Two-electron density-matrix bounds for nitrogen trichloride (NCl₃), (6e, 6o)

The model geometry is C3v, with these bond lengths in Å: each N–Cl 1.76. Angle: Cl1–N–Cl2 108°. H is the Coulomb Hamiltonian of 6 electrons in the 6 natural orbitals of a ¹A′ CASSCF/cc-pVDZ solution, with 26 inner orbitals (16 a′, 10 a″) kept full. This finite model is defined by its integrals in double precision, and its lower bounds say nothing about the continuum.

Orbitals (Cs labels; main atomic weights):
1 (a′): σ(N–Cl1); N 2p 46%, Cl1 3p 36%
2 (a″): σ(N–Cl2, N–Cl3); Cl2/Cl3 3p 53%, N 2p 46%
3 (a′): σ(N–Cl); N 2p 53%, Cl 3p 38%
4 (a′): σ*(N–Cl); Cl 3p 53%, N 2p 21%
5 (a′): σ*(N–Cl1); N 2p 47%, Cl1 3p 29%
6 (a″): σ*(N–Cl2, N–Cl3); N 2p 47%, Cl2/Cl3 3p 44%

The determinant Φ with occupations |222000⟩ lies at −1432.8017 hartree. E is H's lowest singlet eigenvalue, in millihartree (mEh) from there, and −E will be called the correlation energy. How closely does each positivity condition bound E, and what does it forbid?

Energy bounds are rounded outwards (lower ones down, upper ones up). The gaps and percentages that follow come from the printed numbers, and are rounded down where marked ≥.

⟨H⟩ is linear in the one- and two-electron density matrices (the moments), so its minimum under conditions that every state obeys is a lower bound, here certified in interval arithmetic. The minimizing moments are called the optimum. With annihilators a, occupations n = a†a and their total N, ⟨B†B⟩ ≥ 0 for any linear combination B of monomials aa (D), a†a† (Q) or a†a (G). For aaa (T1) or a†aa (T2), the three-electron terms cancel in ⟨B†B + BB†⟩ ≥ 0. The moments are spin-invariant, and obey the sum rules ⟨X(N − 6)⟩ = ⟨XS_z⟩ = 0 for X = 1 or a†a. So the 6 electrons form 6 singlet and 9 triplet pairs, as do the 6 holes. The 204 distinct moments fill blocks of these sizes.
operators | A′ | A″
D, Q, spin 0 | 13 | 8
D, Q, spin 1 | 7 | 8
G, spin 0 | 20 | 16
G, spin 1 | 20 | 16
T1, spin 1/2 | 36 | 34
T1, spin 3/2 | 8 | 12
T2, spin 1/2 | 112 | 104
T2, spin 3/2 | 44 | 46

H couples Φ by V = 188 mEh to a function with occupations |121110⟩ that lies Δ = 1431 above it, so those two alone reach about Δ/2 − √(V² + Δ²/4) = −24. Full CI (95 ¹A′ functions) gives a state Ψ with the leading weights |222000⟩ 0.931, |121110⟩ 0.012, |211101⟩ 0.012, |220200⟩ 0.010, |022020⟩ 0.0082, |202002⟩ 0.0082 and occupations 1.954, 1.954, 1.949, 0.056, 0.043, 0.043. Ψ proves E ≤ −105.164 and is numerically exact, so a lower bound's gap to that is its own slack. Among cheaper upper bounds, CISD (31 functions) gives −98.8, CISDT (64 functions) gives −99.5 and CISDTQ (89 functions) gives −104.971.

In the ladder, Pauli caps each spin orbital at one electron. An eigenvalue is the least value of a condition's mean square over B with coefficients of norm 1, and the last column has those below −10⁻⁵ of the next two conditions, at each optimum.
conditions | E ≥ | gap | gap over −E | seconds | eigenvalues
D | −966 | 860.836 | 819% | 0.01 | Q −0.99, G −2.1
D+Pauli | −907 | 801.836 | 762% | 0.01 | Q −0.82, G −1.5
DQ | −538 | 432.836 | 412% | 0.02 | G −1.2, T1 −0.27
DG | −113.27 | 8.106 | 7.7% | 0.03 | Q −0.036, T1 −0.023
DQG | −111.32 | 6.156 | 5.9% | 0.04 | T1 −0.0062, T2 −0.0087
DQG+T1 | −107.40 | 2.236 | 2.1% | 0.08 | T2 −0.0016
DQG+T2 | −105.665 | 0.501 | 0.48% | 0.3 | –
DQG+T1+T2 | −105.665 | 0.501 | 0.48% | 0.4 | –

D alone lets orbital 3 [σ(N–Cl)] hold 2.67 electrons, and Pauli closes 6.9% of the D gap.

The D+Pauli optimum violates Q, for example on orbitals 2 [σ(N–Cl2, N–Cl3)] and 3 [σ(N–Cl)]. Take B₁ = a†₃↑a†₃↓ and B₂ = a†₂↑a†₂↓.
rounded mean of | Ψ | D+Pauli
B₁†B₁ = (1−n₃↑)(1−n₃↓) = 1 − n₃↑ − n₃↓ + n₃↑n₃↓ | 0.012 | 0.311
B₂†B₂ = (1−n₂↑)(1−n₂↓) = 1 − n₂↑ − n₂↓ + n₂↑n₂↓ | 0.012 | 0.194
B₁†B₂ = a₃↓a₃↑a†₂↑a†₂↓ = a†₂↑a†₂↓a₃↓a₃↑ | 0.006 | −0.715
In the last column the cross term's size exceeds the Cauchy–Schwarz limit √(0.311×0.194) = 0.246. For B = B₁ + B₂, ⟨B†B⟩ = 0.311 + 0.194 − 2×0.715 = −0.925, against 0.036 in Ψ. In all, Q closes 46% of the D+Pauli gap. Imposing this 2×2 block alone gives E ≥ −905, or 0.5% of the gain from Q. All of Q on these 2 orbitals gives E ≥ −903, or 1.1% of that gain.

The DQ optimum violates G, for example on orbitals 1 [σ(N–Cl1)], 3 [σ(N–Cl)], 4 [σ*(N–Cl)] and 5 [σ*(N–Cl1)]. Take B₁ = a†₄↓a₃↓, B₂ = a†₅↑a₁↑ and B₃ = a†₃↑a₄↑.
rounded mean of | Ψ | DQ
B₁†B₁ = n₃↓(1−n₄↓) = n₃↓ − n₃↓n₄↓ | 0.967 | 0.876
B₂†B₂ = n₁↑(1−n₅↑) = n₁↑ − n₁↑n₅↑ | 0.973 | 0.874
B₃†B₃ = (1−n₃↑)n₄↑ = n₄↑ − n₃↑n₄↑ | 0.021 | 0.124
B₁†B₂ = a†₃↓a₄↓a†₅↑a₁↑ = −a†₃↓a†₅↑a₄↓a₁↑ | 0.008 | 0.000
B₁†B₃ = a†₃↓a₄↓a†₃↑a₄↑ = a†₃↑a†₃↓a₄↓a₄↑ | −0.102 | −0.359
B₂†B₃ = a†₁↑a₅↑a†₃↑a₄↑ = −a†₁↑a†₃↑a₅↑a₄↑ | −0.025 | −0.329
For B = B₁ + B₂ + 2B₃, the last column gives ⟨B†B⟩ = 0.876 + 0.874 + 4×0.124 + 2×0.000 − 4×0.359 − 4×0.329 = −0.506, against 1.532 in Ψ. In all, G closes 99% of the DQ gap. Imposing this 3×3 block alone gives E ≥ −505, or 7.7% of the gain from G. All of G on these 4 orbitals gives E ≥ −372, or 39% of that gain.

The DG optimum violates Q, for example on orbitals 3 [σ(N–Cl)] and 4 [σ*(N–Cl)]. Take B₁ = a†₄↑a†₄↓ and B₂ = a†₃↑a†₃↓.
rounded mean of | Ψ | DG
B₁†B₁ = (1−n₄↑)(1−n₄↓) = 1 − n₄↑ − n₄↓ + n₄↑n₄↓ | 0.958 | 0.964
B₂†B₂ = (1−n₃↑)(1−n₃↓) = 1 − n₃↑ − n₃↓ + n₃↑n₃↓ | 0.012 | 0.009
B₁†B₂ = a₄↓a₄↑a†₃↑a†₃↓ = a†₃↑a†₃↓a₄↓a₄↑ | −0.102 | −0.123
In the last column the cross term's size exceeds the Cauchy–Schwarz limit √(0.964×0.009) = 0.093. For B = B₁ + 6B₂, ⟨B†B⟩ = 0.964 + 36×0.009 − 12×0.123 = −0.188, against 0.166 in Ψ. In all, Q closes 24% of the DG gap. Imposing this 2×2 block alone gives E ≥ −113.12, or 7.7% of the gain from Q. All of Q on these 2 orbitals gives E ≥ −113.12, or 7.7% of that gain.

The DQG optimum violates T1, for example on orbitals 1 [σ(N–Cl1)], 4 [σ*(N–Cl)] and 5 [σ*(N–Cl1)]. Take B₁ = a₄↓a₄↑a₁↑ and B₂ = a₅↓a₅↑a₁↑ (braces are anticommutators).
rounded mean of | Ψ | DQG
{B₁†, B₁} = n₁↑n₄↑n₄↓ + (1−n₁↑)(1−n₄↑)(1−n₄↓) = 1 − n₁↑ − n₄↑ − n₄↓ + n₁↑n₄↑ + n₁↑n₄↓ + n₄↑n₄↓ | 0.0246 | 0.0258
{B₂†, B₂} = n₁↑n₅↑n₅↓ + (1−n₁↑)(1−n₅↑)(1−n₅↓) | 0.0034 | −0.0003
{B₁†, B₂} = [n₁↑ + (1−n₁↑)]a†₄↑a†₄↓a₅↓a₅↑ = a†₄↑a†₄↓a₅↓a₅↑ | 0.0063 | 0.0073
The last column's −0.0003 for B₂ is already impossible, and the cross term makes it worse. For B = B₁ − 3B₂, ⟨B†B + BB†⟩ = 0.0258 − 9×0.0003 − 6×0.0073 = −0.0207, against 0.0174 in Ψ. In all, T1 closes 64% of the DQG gap. Imposing this 2×2 block alone gives E ≥ −111.26, or 1.5% of the gain from T1. All of T1 on these 3 orbitals gives E ≥ −111.25, or 1.8% of that gain.

The DQG optimum violates T2, for example on orbitals 3 [σ(N–Cl)], 4 [σ*(N–Cl)] and 5 [σ*(N–Cl1)]. Take B₁ = a†₄↓a₅↑a₃↑ and B₂ = a†₅↓a₄↑a₃↑.
rounded mean of | Ψ | DQG
{B₁†, B₁} = n₃↑(1−n₄↓)n₅↑ + (1−n₃↑)n₄↓(1−n₅↑) = n₄↓ − n₃↑n₄↓ + n₃↑n₅↑ − n₄↓n₅↑ | 0.0248 | 0.0293
{B₂†, B₂} = n₃↑n₄↑(1−n₅↓) + (1−n₃↑)(1−n₄↑)n₅↓ | 0.0060 | 0.0002
{B₁†, B₂} = −[n₃↑ + (1−n₃↑)]a†₅↑a†₅↓a₄↓a₄↑ = −a†₅↑a†₅↓a₄↓a₄↑ | −0.0063 | −0.0073
In the last column the cross term's size exceeds the Cauchy–Schwarz limit √(0.0293×0.0002) = 0.0024. For B = B₁ + 3B₂, ⟨B†B + BB†⟩ = 0.0293 + 9×0.0002 − 6×0.0073 = −0.0127, against 0.0410 in Ψ. In all, T2 closes 92% of the DQG gap. Imposing this 2×2 block alone gives E ≥ −111.28, or 0.7% of the gain from T2. All of T2 on these 3 orbitals gives E ≥ −111.17, or 2.7% of that gain.

The DQG+T1 optimum violates T2, for example on orbitals 1 [σ(N–Cl1)], 2 [σ(N–Cl2, N–Cl3)], 3 [σ(N–Cl)], 4 [σ*(N–Cl)], 5 [σ*(N–Cl1)] and 6 [σ*(N–Cl2, N–Cl3)]. Take B₁ = a†₆↓a₄↑a₂↑, B₂ = a†₅↓a₄↑a₁↑, B₃ = a†₁↓a₃↑a₁↑ and B₄ = a†₂↓a₃↑a₂↑, with {B₁†, B₃} = {B₂†, B₄} = 0.
rounded mean of | Ψ | DQG+T1
{B₁†, B₁} = n₂↑n₄↑(1−n₆↓) + (1−n₂↑)(1−n₄↑)n₆↓ = n₆↓ + n₂↑n₄↑ − n₂↑n₆↓ − n₄↑n₆↓ | 0.02768 | 0.02966
{B₂†, B₂} = n₁↑n₄↑(1−n₅↓) + (1−n₁↑)(1−n₄↑)n₅↓ | 0.02768 | 0.02966
{B₃†, B₃} = n₁↑(1−n₁↓)n₃↑ + (1−n₁↑)n₁↓(1−n₃↑) | 0.00592 | 0.00589
{B₄†, B₄} = n₂↑(1−n₂↓)n₃↑ + (1−n₂↑)n₂↓(1−n₃↑) | 0.00592 | 0.00589
{B₁†, B₂} = −[n₄↑ + (1−n₄↑)]a†₂↑a†₅↓a₆↓a₁↑ = −a†₂↑a†₅↓a₆↓a₁↑ | −0.00582 | −0.00667
{B₁†, B₄} = [n₂↑ + (1−n₂↑)]a†₂↓a†₄↑a₆↓a₃↑ = a†₂↓a†₄↑a₆↓a₃↑ | 0.00767 | 0.00865
{B₂†, B₃} = [n₁↑ + (1−n₁↑)]a†₁↓a†₄↑a₅↓a₃↑ = a†₁↓a†₄↑a₅↓a₃↑ | −0.00767 | −0.00865
{B₃†, B₄} = [n₃↑ + (1−n₃↑)]a†₁↑a†₂↓a₂↑a₁↓ = a†₁↑a†₂↓a₂↑a₁↓ | −0.00334 | −0.00404
For B = B₁ − B₂ − 4B₃ − 4B₄, the last column gives ⟨B†B + BB†⟩ = 0.02966 + 0.02966 + 16×0.00589 + 16×0.00589 + 2×0.00667 − 8×0.00865 − 8×0.00865 − 32×0.00404 = −0.00654, against 0.02684 in Ψ. In all, T2 closes 78% of the DQG+T1 gap. Imposing this 4×4 block alone gains next to nothing.

The optima's moments, here and above, are uncertified. In this selection, n with no arrow counts both spins, and S is an orbital's spin.
rounded mean of | Ψ | DQG+T1+T2 | DQG+T1 | DQG | DQ
n₁, n₂ | 1.954 | 1.953 | 1.952 | 1.950 | 1.748
n₃ | 1.949 | 1.949 | 1.947 | 1.942 | 1.751
n₄ | 0.056 | 0.057 | 0.059 | 0.058 | 0.249
n₅, n₆ | 0.043 | 0.044 | 0.045 | 0.050 | 0.252
a†₄↑a†₄↓a₃↓a₃↑ | −0.102 | −0.103 | −0.106 | −0.116 | −0.359
a†₅↑a†₅↓a₁↓a₁↑ | −0.093 | −0.093 | −0.097 | −0.104 | −0.338
a†₄↑a†₄↓a₁↓a₁↑ | −0.038 | −0.037 | −0.036 | −0.030 | 0.042
S₃·S₄ | −0.010 | −0.009 | −0.010 | −0.006 | 0.000
S₄·S₅ | −0.009 | −0.009 | −0.010 | −0.010 | 0.016

So −105.665 ≤ E ≤ −105.164. CISD provably holds at least 98.8/111.32 ≥ 88.7% of the correlation energy by DQG, and 98.8/105.665 ≥ 93.5% by DQG+T1+T2.